Weighted cluster bounds for the spinless t–V model on a two-dimensional net with four-rings, hexagons and five sites per cell at n = 2/5

Spinless fermions move on an infinite two-dimensional lattice with sites A, B, C, D and E in each cell. Each cell's bonds, with the far end's cell offset in brackets, are of four types:
  α: A–D, A–E, C–D, C–E
  β: B–D, E–B(1,1)
  γ: B–B(1,0)
  δ: C–A(1,0)
Coordination numbers are 3 for A, C, D and E, and 4 for B.

  H = Σ_bonds [−t T_ij + V n_i n_j],

with T_ij = c†_i c_j + h.c. and n_i = c†_i c_i. Here t = 1 and V = 6. There are n = 2/5 fermions per site, or 2 per cell, and e is the ground-state energy per site. How well do clusters of 2 to 14 sites bound e from below?

Bounds are rounded outwards (lower ones down, upper ones up), and levels are rounded down unless marked “about”. Unless stated otherwise, gaps and percentages come from the printed numbers.

Single bonds. Sharing each site's terms equally among its bonds writes H − μ Σ n_i, with μ = −3, as a sum of two-site operators h.
  α, 4 per cell (1 = A, 2 = D): h = −T_12 + 6 n_1 n_2 + (n_1 + n_2). With N = 0 to 2 fermions the lowest levels are 0, 0 and 8.
  β, 2 per cell (1 = B, 2 = D): h = −T_12 + 6 n_1 n_2 + 0.75 n_1 + n_2. The levels are 0, 0.875 − 0.125√65 ≥ −0.1328 and 7.75.
  γ, 1 per cell (1 = B, 2 = B): h = −T_12 + 6 n_1 n_2 + 0.75(n_1 + n_2). The levels are 0, −0.25 and 7.5.
  δ, 1 per cell (1 = C, 2 = A): the same h as α.
A cell has ⟨Σ n_i⟩ = 2, so e ≥ [4 × (0) + 2 × (−0.1328) − 0.25 + 0 − 3 × 2]/5 ≥ −1.3032.

Upper bounds come from trial states. Uncorrelated sites, filled at random, have energy 1.536. A Hartree–Fock state in a tripled cell (densities that differ by up to 0.94 on equivalent sites) gives e ≤ −0.2505. Separate strips holding 15/16 of the bonds, in matrix-product states of bond dimension 50, give e ≤ −0.1747. A gap is the distance from a lower bound to −0.2505, relative to the energy 1.536 + 0.2505 = 1.7865 gained over the uncorrelated sites.

Anderson's clusters. Averaging a ground state over the lattice's symmetries keeps its energy and gives equivalent terms equal means. The equivalent sites are A ~ C and D ~ E. So if a cluster operator h has the same total coefficient, for each type of term, as one cell of H − μ Σ n_i, then 5e − 2μ = ⟨h⟩, which is at least the lowest level λ of h over all sectors of particle number. Each bound has its own best μ, and a cluster's means refer to a mixture of the lowest states of h with the right density. Several clusters (I, II, …) may share h, and then their λ add. In equal sharing, each of them counts once for every symmetric copy that it has per cell. The table gives the lower bound on e when each total is shared equally, and when the shares are optimized. Sites are named by position, so B10 is site B of cell (1,0).
row | sites | shape | bonds | largest sector | equal weights | optimized | gap | seconds
(a) | C00 D00 A10; B00 D00 B10 | path; path | 1α 1δ; 1β 1γ | 3 | −1.1624 | −1.0746 | 46% | <0.1
(b) | B00 C00 D00 A10; B00 D00 B10 D10 | path; path | 1α 1β 1δ; 2β 1γ | 6 | −0.9699 | −0.8636 | 34% | 0.1
(c) | B00 C00 D00 A10; E00 B01 B11 D11 | path; star | 1α 1β 1δ; 2β 1γ | 6 | −0.9407 | −0.8430 | 33% | 0.1
(d) | B00 C00 D00 A10 B10 | path | 1α 1β 1γ 1δ | 10 | −0.9158 | −0.8308 | 32% | <0.1
(e) | B00 C00 D00 A10 B10 D10 | 6-ring | 2α 2β 1γ 1δ | 20 | −0.7492 | −0.7492 | 28% | <0.1
(f) | A00 B00 C00 D00 A10 B10 | tree | 2α 1β 1γ 1δ | 20 | −0.6971 | −0.6074 | 20% | 0.1
(g) | A00 B00 C00 D00 A10 B10 D10 | 6-ring, one dangling site | 3α 2β 1γ 1δ | 35 | −0.6101 | −0.5442 | 16% | 0.2
(h) | A00 B00 C00 D00 E00 A10 B10 | 4-ring, three dangling sites | 4α 1β 1γ 1δ | 35 | −0.6725 | −0.5302 | 16% | 0.2
(i) | A00 B00 C00 D00 E00 A10 B10 D10 | 4-ring, 6-ring | 5α 2β 1γ 1δ | 70 | −0.5460 | −0.4541 | 11% | 0.2
(j) | B00 C00 A10 B10 C10 D10 E10 A20 | 4-ring, four dangling sites | 4α 1β 1γ 2δ | 70 | −0.6545 | −0.5209 | 15% | 0.2
(k) | A00 B00 C00 D00 E00 A10 B10 D10 E10 | 4-ring, 6-ring, one dangling site | 6α 2β 1γ 1δ | 126 | −0.5507 | −0.4462 | 11% | 0.3
(l) | B00 C00 A10 B10 C10 D10 E10 A20 B21 | 4-ring, five dangling sites | 4α 2β 1γ 2δ | 126 | −0.6115 | −0.5002 | 14% | 0.2
(m) | A00 B00 C00 D00 E00 A10 B10 C10 D10 E10 | two 4-rings, 6-ring | 8α 2β 1γ 1δ | 252 | −0.5811 | −0.4236 | 9.7% | 0.4
(n) | C00 A10 C10 D10 E10 B11 A20 B21 D21 B31 | 4-ring, six dangling sites | 4α 2β 2γ 2δ | 252 | −0.5275 | −0.4292 | 10% | 0.4
(o) | A00 B00 C00 D00 E00 A10 B10 C10 D10 E10 B11 B21 | two 4-rings, two 6-rings | 8α 4β 2γ 1δ | 924 | −0.5370 | −0.4008 | 8.4% | 0.8
(p) | C00 A10 B10 C10 D10 E10 A20 B20 C20 D20 E20 B21 A30 B31 | two 4-rings, two 6-rings, two dangling sites | 8α 4β 2γ 3δ | 3432 | −0.4994 | −0.3956 | 8.1% | 3
With equal weights (j), (k), (l), (m) and (o) each lose to some smaller cluster. Optimized, (i) with 8 sites beats every equal-weight row. At equal size, optimized (f) beats (e) despite having fewer bonds.

Number the sites as listed, from 1. Row (a) has bonds α 12, δ 13 in I and β 12, γ 13 in II. Its optimized weights, at μ = 0.15, round to
  h on I = −4 T_12 − T_13 + 24 n_1 n_2 + 6 n_1 n_3 + 1.62 n_1 − 1.92 n_3 + 0.36 n_2.
  h on II = −2 T_12 − T_13 + 12 n_1 n_2 + 6 n_1 n_3 + 0.94 n_1 − 1.09 n_3 − 0.66 n_2.
With 0, 1, 2, … fermions the lowest levels are about 0.00, −3.366, −3.360, 30.06 on I; 0.00, −2.308, −2.309, 17.19 on II. The proved minima give e ≥ [−3.3659 − 2.3089 + 0.15 × 2]/5 ≥ −1.0750. A separate certificate, not shown, has less rounded coefficients, and its own minima over all particle numbers give −1.0746.

Row (d) has bonds α 23, β 13, γ 15, δ 24. Its optimized weights, at μ = 1.12, round to
  h = −4 T_23 − 2 T_13 − T_15 − T_24 + 24 n_2 n_3 + 12 n_1 n_3 + 6 n_1 n_5 + 6 n_2 n_4 − 1.36 n_2 − 0.88 n_4 − 1.56 n_1 + 0.44 n_5 − 2.24 n_3.
The levels are about 0.00, −6.392, −6.394, −5.08, 6.29, 42.40. The proved minimum gives e ≥ [−6.3939 + 1.12 × 2]/5 ≥ −0.8308.

Row (f) has bonds α 14 34, β 24, γ 26, δ 35. Its optimized weights, at μ = 1.78, round to
  h = −1.55 T_14 − 2.45 T_34 − 2 T_24 − T_26 − T_35 + 10.65 n_1 n_4 + 13.35 n_3 n_4 + 12 n_2 n_4 + 6 n_2 n_6 + 6 n_3 n_5 − 1.37 n_1 − 1.79 n_3 − 0.4 n_5 − 1.67 n_2 − 0.11 n_6 − 3.56 n_4.
The levels are about 0.00, −6.32, −6.597, −6.597, −0.76, 5.94, 39.10. The proved minimum gives e ≥ [−6.5967 + 1.78 × 2]/5 ≥ −0.6074.

Row (i) has bonds α 14 15 34 35 68, β 24 78, γ 27, δ 36. In its certificate, at μ = 2.29, h is the sum over rows of the coefficient times the average of the operators.
operators | equal share | mean at equal shares (uncertified) | optimized coefficient, rounded
T_ij on α bonds, total −4:
  T_14 | 1/5 | 0.29 | −0.47
  T_15 | 1/5 | 0.63 | −0.63
  T_34 | 1/5 | 0.05 | −2
  T_35 | 1/5 | 0.27 | −0.55
  T_68 | 1/5 | 0.56 | −0.35
T_ij on β bonds, total −2:
  T_24 | 1/2 | 0.49 | −1.17
  T_78 | 1/2 | 0.32 | −0.83
n_i n_j on α bonds, total 24:
  n_1 n_4 | 1/5 | 0.01 | 6.14
  n_1 n_5 | 1/5 | 0.01 | 0.73
  n_3 n_4 | 1/5 | 0.02 | 6.6
  n_3 n_5 | 1/5 | 0.01 | 5.2
  n_6 n_8 | 1/5 | 0.02 | 5.33
n_i n_j on β bonds, total 12:
  n_2 n_4 | 1/2 | 0.01 | 7.63
  n_7 n_8 | 1/2 | 0.01 | 4.37
n_i on A and C, total −4.58:
  n_1 | 1/3 | 0.44 | −0.72
  n_3 | 1/3 | 0.24 | −2.3
  n_6 | 1/3 | 0.55 | −1.56
n_i on B, total −2.29:
  n_2 | 1/2 | 0.47 | −1.27
  n_7 | 1/2 | 0.35 | −1.02
n_i on D and E, total −4.58:
  n_4 | 1/3 | 0.30 | −2.27
  n_5 | 1/3 | 0.50 | −0.89
  n_8 | 1/3 | 0.33 | −1.42
The terms that leave no choice add −T_27 − T_36 + 6 n_2 n_7 + 6 n_3 n_6.
The levels are about 0.00, −4.74, −6.849, −6.849, −6.855, −2.28, 6.60, 17.17, 36.55. The proved minimum gives e ≥ [−6.8547 + 2.29 × 2]/5 ≥ −0.4550. A separate certificate with less rounded coefficients gives −0.4541. Equal weights let ⟨T_15⟩ exceed ⟨T_34⟩ by 0.58, and the optimum brings both to about 0.32.

Reweighting (i) gains 0.0919, or 31% of its gap at equal weights. By the unrounded bounds of separate runs, reweighting only T_ij gives 69% of that gain, only n_i gives 42% and only n_i n_j gives 1%. Reweighting all but T_ij gives 64%, all but n_i gives 81% and all but n_i n_j gives 86%.

The gap 0.2036 of (i) splits among the terms of H by the difference of their uncertified means:
term | coefficient per site | mean in the bound | in the best trial state | part of the gap
T_ij on α bonds | −0.8 | 0.316 | 0.190 | 0.101
T_ij on β bonds | −0.4 | 0.356 | 0.123 | 0.093
T_ij on γ bonds | −0.2 | 0.537 | 0.367 | 0.034
T_ij on δ bonds | −0.2 | 0.478 | 0.427 | 0.010
n_i n_j on α bonds | 4.8 | 0.016 | 0.012 | −0.019
n_i n_j on β bonds | 2.4 | 0.014 | 0.013 | −0.002
n_i n_j on γ bonds | 1.2 | 0.010 | 0.006 | −0.005
n_i n_j on δ bonds | 1.2 | 0.017 | 0.010 | −0.008

Result: −0.3956 ≤ e ≤ −0.2505, a gap of 8.1%. The lower bound comes from row (p), by a separate certificate that is not shown.